The saturation field of the spin-1 XXZ branched chain with biquadratic exchange

Each cell n ∈ ℤ has spins aₙ, bₙ and cₙ of length 1 (ħ = 1), and

H = H₀ − h Sᶻ_total, with H₀ = Σₙ [aˣₙcˣₙ + aʸₙcʸₙ + cˣₙaˣₙ₊₁ + cʸₙaʸₙ₊₁ + 0.5 (aᶻₙcᶻₙ + cᶻₙaᶻₙ₊₁) + 0.75 (aˣₙbˣₙ + aʸₙbʸₙ) + 0.375 aᶻₙbᶻₙ − 0.5 [(aₙ·cₙ)² + (cₙ·aₙ₊₁)²]].

Bracket h_sat, the least h at which the polarized state is a ground state.

Bounds and percentage ranges are rounded outwards (lower ends down, upper ends up), but values after ≈ are rounded to the nearest. Excesses come from the printed numbers.

The polarized state has ⟨H₀⟩ = 2 × 0.5 × 1 + 0.375 × 1 − 2 × 0.5 × 1 = 0.375 per cell. A magnon (one spin lowered by a step) of momentum k costs an eigenvalue of h + T, where the Hermitian matrix T has

T_aa = −1.375, T_bb = −0.375, T_cc = −1, T_ab = 0.75, T_ac = 1 + e^(−ik), T_bc = 0.

With u = cos k, det(h + T) = h³ − 2.75h² − 2uh − (19/64)h + 0.75u + 51/64. This is h³ − 2.75h² − (147/64)h + 99/64 at k = 0 and (h − 1)(h² − 1.75h − 3/64) at k = π. Over all k, the largest root in h occurs at k = 0. Below it a magnon lowers the energy, so h_sat ≥ h₁ ≈ 3.30354.

N magnons that change H₀ by E prove h_sat ≥ −E/N. A site named twice is lowered twice. On Bloch sums of the magnon pairs a₁a₁, a₁c₁, c₁c₁ and c₁a₂ with momentum 0, H₀ changes by [[−3.75, 1.5, −1, 1.5], [1.5, −2.375, 1.5, 0], [−1, 1.5, −3, 1.5], [1.5, 0, 1.5, −2.375]], with lowest level at most −6.5594, so h_sat ≥ 3.2797, not yet above h₁. Each row below limits the span from the first magnon to the last, in sites ordered a₁, b₁, c₁, a₂, …, which cramps the larger N.

N | greatest span | states | momentum | mean span | h_sat ≥ | above h₁?
2 | 48 | 147 | 0 | 1.3 | 3.5645 | yes
3 | 24 | 972 | 0 | 8.5 | 3.4865 | yes
4 | 12 | 1290 | 0 | 7.7 | 3.4957 | yes
5 | 8 | 1134 | 0 | 6.4 | 3.1112 | no
6 | 6 | 648 | 0 | 5.8 | 2.5147 | no

The two magnons favour a₁a₁ (26%), c₁c₁ (18%) and a₁c₁ (17%), with the rest spread over other configurations.

From above, H is the sum of the translates of

K = aˣ₁cˣ₁ + aʸ₁cʸ₁ + cˣ₁aˣ₂ + cʸ₁aʸ₂ + (1/2) (aᶻ₁cᶻ₁ + cᶻ₁aᶻ₂) + (3/4) (aˣ₁bˣ₁ + aʸ₁bʸ₁) + (3/8) aᶻ₁bᶻ₁ − (1/2) [(a₁·c₁)² + (c₁·a₂)²] − h[(1/2) (aᶻ₁ + aᶻ₂) + bᶻ₁ + cᶻ₁],

whose polarized state lies below all its states with 1, 2, 3 and 4 magnons beyond h ≈ 3.399, 3.8255, 3.254 and 2.719 respectively (no larger number needs more than the highest of these), so h_sat ≤ 3.826. Longer runs of sites, and added terms that cancel between translates, give these upper bounds:

best cluster tried of each length | equal shares | best terms added | excess over 3.5645 | time
a₁…a₂ | 3.826 | 3.756 | 5.4% | 0.1 s
c₁…a₃ | 5.054 | 3.678 | 3.2% | 0.2 s
a₁…c₂ | 4.818 | 3.674 | 3.1% | 1 s

So 3.5645 ≤ h_sat ≤ 3.674, which exceeds h₁ by 7.8 to 11.3%. The lower bound comes from the row with N = 2 and greatest span 48, and the upper from the row a₁…c₂, by separate certificates that are not printed.

With coupling g on (aₙ·cₙ)² + (cₙ·aₙ₊₁)², and 2, 3 and 4 magnons kept within spans of only 32, 16 and 10 sites, which can understate or hide their binding:

g | h₁ | reached at | from 2 to 4 magnons | best upper bound on a₁…c₂
−0.25 | 3.3035 | k = 0 | not needed | 3.3036
−0.75 | 3.3035 | k = 0 | 4.0729 (N = 2) | 4.1766
−1 | 3.3035 | k = 0 | 4.6378 (N = 2) | 4.7242
−1.5 | 3.3035 | k = 0 | 5.8252 (N = 2) | 5.8859
−2 | 3.3035 | k = 0 | 7.0427 (N = 2) | 7.0882